Two strictly correlated electrons in a dome-shaped cloud with a power-law core

In continuous three-dimensional space, two electrons have a density ρ that is the sum of a part ∝ (1 + r²/4)⁻⁵, holding 1, and a part ∝ (1 − r²/16) for r < 4, holding 1. Pairs at distance d repel with w = exp(−d/2)/d. V is the least mean repulsion of any plan, a joint distribution of the two positions with density ρ.

Bounds on the repulsion are rounded outwards (lower ones down, upper ones up). Gaps come from the printed numbers.

The distance is at most r₁ + r₂, with equality on opposite sides of the centre. Its mean is therefore at most ∫rρ ≈ 1·1.358 + 1·2.5 = 3.858, and as w is falling and convex, V ≥ w(∫rρ) ≥ 0.0376. Convexity also makes it best to match small radii with large ones, since swapping partners brings two distances closer together whenever one pair has both larger radii. With N(r) the mean number within r, the optimal plan has N(r₁) = t and N(r₂) = 2 − t, for t uniform in (0, 1). The two radii meet at r = 1.83.

To bound its energy, cut t into K equal slices. Since w is convex, a pair's mean repulsion in a slice is at least w at its mean distance (Jensen), and at most the chord of w there, drawn across all distances that the positions' ranges allow (w at the least, if they are unbounded). For K = 5, with the chords from unrounded radii:
t | inner radius | outer radius | mean distance | repulsion ≥ | ≤
0 to 0.2 | 0 to 0.734 | 3.28 to ∞ | 0.528 + 3.59 | 0.0309 | 0.0593
0.2 to 0.4 | 0.734 to 1.01 | 2.87 to 3.28 | 0.876 + 3.07 | 0.0352 | 0.0366
0.4 to 0.6 | 1.01 to 1.26 | 2.51 to 2.87 | 1.1364 + 2.6894 | 0.0385 | 0.0399
0.6 to 0.8 | 1.26 to 1.53 | 2.16 to 2.51 | 1.40 + 2.33 | 0.0415 | 0.0429
0.8 to 1 | 1.53 to 1.83 | 1.83 to 2.16 | 1.68 + 1.99 | 0.0434 | 0.0449

Averaging over the slices, with the last upper bound standing for V in gap/V:
K | V ≥ | V ≤ | gap/V | time
1 | 0.0376 | 0.2188 | 476% | <0.01 s
2 | 0.0378 | 0.0738 | 95% | <0.01 s
5 | 0.03790 | 0.04472 | 18% | 0.01 s
20 | 0.03798 | 0.03883 | 2.2% | 0.04 s
100 | 0.038011 | 0.038183 | 0.45% | 0.2 s
500 | 0.0380332 | 0.0380513 | 0.048% | 0.8 s

The dual certificate is the Kantorovich potential u, with u′(r) = w′(r + f), where f is the partner's radius, and u(∞) = 0. Then u(r₁) + u(r₂) − w(d) is greatest on the plan, where it equals 0.1378, so V = ∫ρu − 0.1378. Uncertified values:
r | N(r) | f | w(r + f) | u(r) | u(f)
0.24 | 0.010 | 3.95 | 0.0294 | 0.1357 | 0.0315
0.43 | 0.050 | 3.694 | 0.0308 | 0.1314 | 0.0372
0.65 | 0.149 | 3.40 | 0.0326 | 0.1262 | 0.0442
0.88 | 0.302 | 3.064 | 0.0353 | 0.1204 | 0.0527
1.1 | 0.471 | 2.74 | 0.0382 | 0.1143 | 0.0617
1.3 | 0.628 | 2.46 | 0.0406 | 0.1083 | 0.0701
1.5 | 0.777 | 2.20 | 0.0425 | 0.1019 | 0.0785
1.7 | 0.915 | 1.967 | 0.0436 | 0.0952 | 0.0862
1.9 | 1.044 | 1.763 | 0.0437 | 0.0884 | 0.0931
2.3 | 1.282 | 1.4199 | 0.0419 | 0.0752 | 0.1045
2.9 | 1.614 | 0.991 | 0.0367 | 0.0571 | 0.1174
3.4 | 1.852 | 0.648 | 0.0326 | 0.0441 | 0.1263